Gap at charge neutrality of a Dirac cone in a hexagonal superlattice with plane group p3

In the infinite plane, H = σ·p + U + mσz with p = −i∇ and

U = −0.2 C₁ − 0.1 C₂ − 0.2 C₃
m = 0.2
C₁ = cos x + cos y + cos(x − y)
C₂ = sin(2x − y) − sin(x − 2y) − sin(x + y)
C₃ = sin 2x − sin 2y − sin(2x − 2y)

The coordinates are the phases of the reciprocal basis vectors b₁ and b₂, the second anticlockwise of the first, and energies are in units of ħ|b₁| times the cone's velocity. Reciprocal vectors G = (h, j) have integer entries, and |G|² = h² + hj + j². Number the bands in order as …, −1, 1, …, continuing from the bare cones. Bound Δ = min E₁(k) − max E₋₁(k).

Bounds, including those on ‖W‖ and |k| below, are rounded outwards (lower ones down, upper ones up). Percentages and bounds on Δ come from the printed numbers.

Subdivision bounds the two entries of W = U + mσz: −0.53 ≤ 0.2 − 0.2 C₁ − 0.1 C₂ − 0.2 C₃ ≤ 1.02 and −0.93 ≤ −0.2 − 0.2 C₁ − 0.1 C₂ − 0.2 C₃ ≤ 0.62. So ‖W‖ ≤ 1.02.

H has no lowest level, so a truncated matrix A gives no bound by itself. In the window |E| < 0.57, and for |k| ≤ 0.578, an omitted wave keeps a margin d = |G| − 0.578 − 1.02 − 0.57. If every d is positive, the omitted block of H − E has an inverse between ±1/d, even while W is being switched on. So by the Schur complement, with N states kept, bands −1 and 1 lie between levels N/2 and N/2 + 1 of A − R and the same levels of A + R, where R = Σ W|p⟩⟨p|W/d over the omitted states. A bound counts only if it falls inside the window. Where a coarse search puts the edges:

states | least d | E₋₁ at Γ, in A | certified | E₁ at Γ, in A | certified
14 | (√3 − 0.578) − 1.59 ≈ −0.44 | −0.1841 | no bound | 0.1702 | no bound
38 | (√7 − 0.578) − 1.59 ≈ 0.48 | −0.1766 | [−0.185, −0.167] | 0.1617 | [0.151, 0.171]
86 | (√13 − 0.578) − 1.59 ≈ 1.44 | −0.17578 | [−0.17612, −0.17543] | 0.16049 | [0.16009, 0.16088]
170 | (√25 − 0.578) − 1.59 ≈ 2.83 | −0.17573 | [−0.17574, −0.17573] | 0.16040 | [0.16039, 0.16040]

In A, E₋₁ is too low with 14, 38 or 86 states, and E₁ is too high with 14, 38 or 86 states. The lattice's symmetries, with the spin turned to match, leave 1/3 of the zone, a polygon with corners Γ = (0, 0), M′ = (1/2, −1/2), M = (0, 1/2), K′ = (2/3, −1/3) and K = (1/3, 1/3).

k | bare cones | E₋₁ | E₁
Γ | 0, 0 | [−0.176, −0.175] | [0.160, 0.161]
M′ | −0.50, 0.50 | [−0.466, −0.465] | [0.427, 0.428]
K | −0.58, 0.58 | [−0.491, −0.490] | [0.451, 0.452]
K′ | −0.58, 0.58 | [−0.479, −0.478] | [0.458, 0.459]

A is affine in k. On a triangle, the top Ritz value of A + R in the centre's states up to band −1 is convex, and so greatest at a corner. Six triangles give E₋₁ ≤ −0.103:

corners | top Ritz value there
Γ, M, (1/6, 1/6) | −0.103, −0.443, −0.305
Γ, (1/3, −1/6), K | −0.103, −0.263, −0.431
Γ, M′, (1/3, −1/6) | −0.103, −0.442, −0.305
(1/6, 1/6), M, K | −0.307, −0.445, −0.473
(1/3, −1/6), M′, K′ | −0.307, −0.444, −0.461
(1/3, −1/6), K′, K | −0.292, −0.433, −0.399

For E₁, add to A − R a large multiple of the projector on the centre's states up to band −1. By its rank, the least eigenvalue is still at most the level that bounds E₁. That is concave, and so least at a corner. Six triangles give E₁ ≥ 0.088:

corners | least eigenvalue there
Γ, M, (1/6, 1/6) | 0.088, 0.407, 0.287
Γ, (1/3, −1/6), K | 0.088, 0.246, 0.399
Γ, M′, (1/3, −1/6) | 0.088, 0.407, 0.287
(1/6, 1/6), M, K | 0.289, 0.408, 0.436
(1/3, −1/6), M′, K′ | 0.290, 0.408, 0.444
(1/3, −1/6), K′, K | 0.275, 0.419, 0.368

Conversely, E₋₁ ≥ −0.1757351 at Γ and E₁ ≤ 0.1603991 there too, so Δ ≤ 0.3361342. The slack is the distance to that, as a share of its size. Now bisect the worst cell repeatedly, each half keeping its parent's bound if that is better.

triangles | max E₋₁ ≤ | min E₁ ≥ | Δ ≥ | slack | time
6 + 6 | −0.103 | 0.088 | 0.191 | 43% | 0.6 s
24 + 24 | −0.1732 | 0.1579 | 0.3311 | 1.5% | 2.7 s
100 + 100 | −0.1757314 | 0.1603946 | 0.3361260 | 0.0024% | 12 s

So 0.3361260 ≤ Δ ≤ 0.3361342. Discarding the cells whose bounds rule them out puts the maximum within 0.0046 of Γ and the minimum within 0.0046 of Γ, up to symmetry.